Gap of an XYZ ferromagnet at its factorizing field on the Shastry–Sutherland lattice

Spins ½ sit on the Shastry–Sutherland lattice (each site has 4 axial bonds and 1 diagonal bond). H sums a term h over the bonds: P + 2Q on axial bonds and P + Q on diagonal bonds, where P projects on 2|↑↑⟩ − 3|↓↓⟩ and Q on the singlet. Bound the least nonzero level Δ in the limit of large tori.

All bounds are rounded outwards (lower ones down, upper ones up). The percentage width comes from the printed bounds.

In Pauli matrices, h = 3/4 − (19/26)XX′ − (7/26)YY′ − (1/4)ZZ′ − (5/52)(Z + Z′) on axial bonds and h = 1/2 − (25/52)XX′ − (1/52)YY′ − (5/52)(Z + Z′) on diagonal bonds. The two uniform products of |↑⟩ ± (√6/3)|↓⟩ have zero energy, and overlap by 1/5 per site.

Upper bounds. Call one ground state's spin 0 and the orthogonal spin 1. Then h on axial bonds gives 01 the energy 19/13 and 11 the energy 1/13, with amplitude −7/13 for 01 ↔ 10 and −√6/13 for 01 ↔ 11; h on diagonal bonds gives 01 the energy 25/26 and 11 the energy 1/13, with amplitude −1/26 for 01 ↔ 10 and −√6/13 for 01 ↔ 11. Waves of a few flips become orthogonal to both ground states on large tori. One flip spread evenly over all sites costs 4 × 12/13 + 1 × 12/13 = 60/13. The normalized uniform waves of one flip, two on axial bonds and two on diagonal bonds have the matrix [[60/13,−4√3/13,−2√3/13], [−4√3/13,279/26,−14/13], [−2√3/13,−14/13,153/13]], whose lowest level gives Δ ≤ 4.56. Bloch waves of all configurations within 1, 2 moves of one flip (14, 68 per cell, 0.08 s) give 4.56, 4.55, and 98.5% of the best one's weight is on single flips. Allowing up to 4 moves gains nothing in the first 3 digits.

Lower bounds come from H² ≥ γH. In H², products of disjoint bonds are ≥ 0, and adjacent ones obey {h,h′} ≥ −c(h + h′), with c set by the worse parity sector of three spins:
axial then axial, on ↓↑↑, ↑↓↑, ↑↑↓, ↓↓↓: h + h′ = [[17,−13,0,−6], [−13,26,−13,0], [0,−13,17,−6], [−6,0,−6,18]]/13, {h,h′} = [[104,−221,205,−132], [−221,338,−221,156], [205,−221,104,−132], [−132,156,−132,162]]/169, c = 101/221
axial then diagonal, on ↓↑↑, ↑↓↑, ↑↑↓, ↓↓↓: h + h′ = [[34,−26,0,−12], [−26,39,−13,0], [0,−13,21,−12], [−12,0,−12,36]]/26, {h,h′} = [[208,−273,241,−264], [−273,338,−221,234], [241,−221,104,−186], [−264,234,−186,324]]/338, c = 0.2695 ≤ 0.27
Also h ≤ h² ≤ 2h on axial bonds and h² = h on diagonal bonds. So the weakest bonds, the axial ones, are left with γ = 1 − 6 × 101/221 − 2 × 0.27 ≈ −2.3, which proves nothing.

Knabe's argument squares the star of bonds at each site, which counts each adjacent pair once and each h² twice. The star of 5 has gap ≥ 0.951. Then the weakest bonds, the axial ones, are left with γ = 0.951 + 0.951 − 2 ≈ −0.098, which proves nothing.
The triangles of bonds have gap 21/13. Square each instead, correct the count of h², and pay c for the adjacent pairs left over. Then the weakest bonds, the axial ones, are left with γ = 1 × 21/13 − 5 × 101/221 − 1 × 0.27 ≈ −0.94, which proves nothing.

A semidefinite program instead splits H² − γH, sharing out its nearby products and each P and Q among clusters so that every cluster's operator is ≥ 0:
clusters added | shapes so far | unknown weights | Δ ≥ | seconds
three connected sites | 4 | 12 | 0.555 | 0.05
a site with its neighbours and all their mutual bonds | 5 | 38 | 2.27 | 0.1
loops of 3 and 4 sites | 6 | 42 | 3.17 | 0.1
all connected sets of 4 | 20 | 171 | 3.17 | 0.3
all connected sets of 5 | 72 | 1005 | 4.22 | 3
Without the products of disjoint bonds, the last row would give 2.01.

So 4.22 ≤ Δ ≤ 4.55, a width of 7.3% of the upper bound.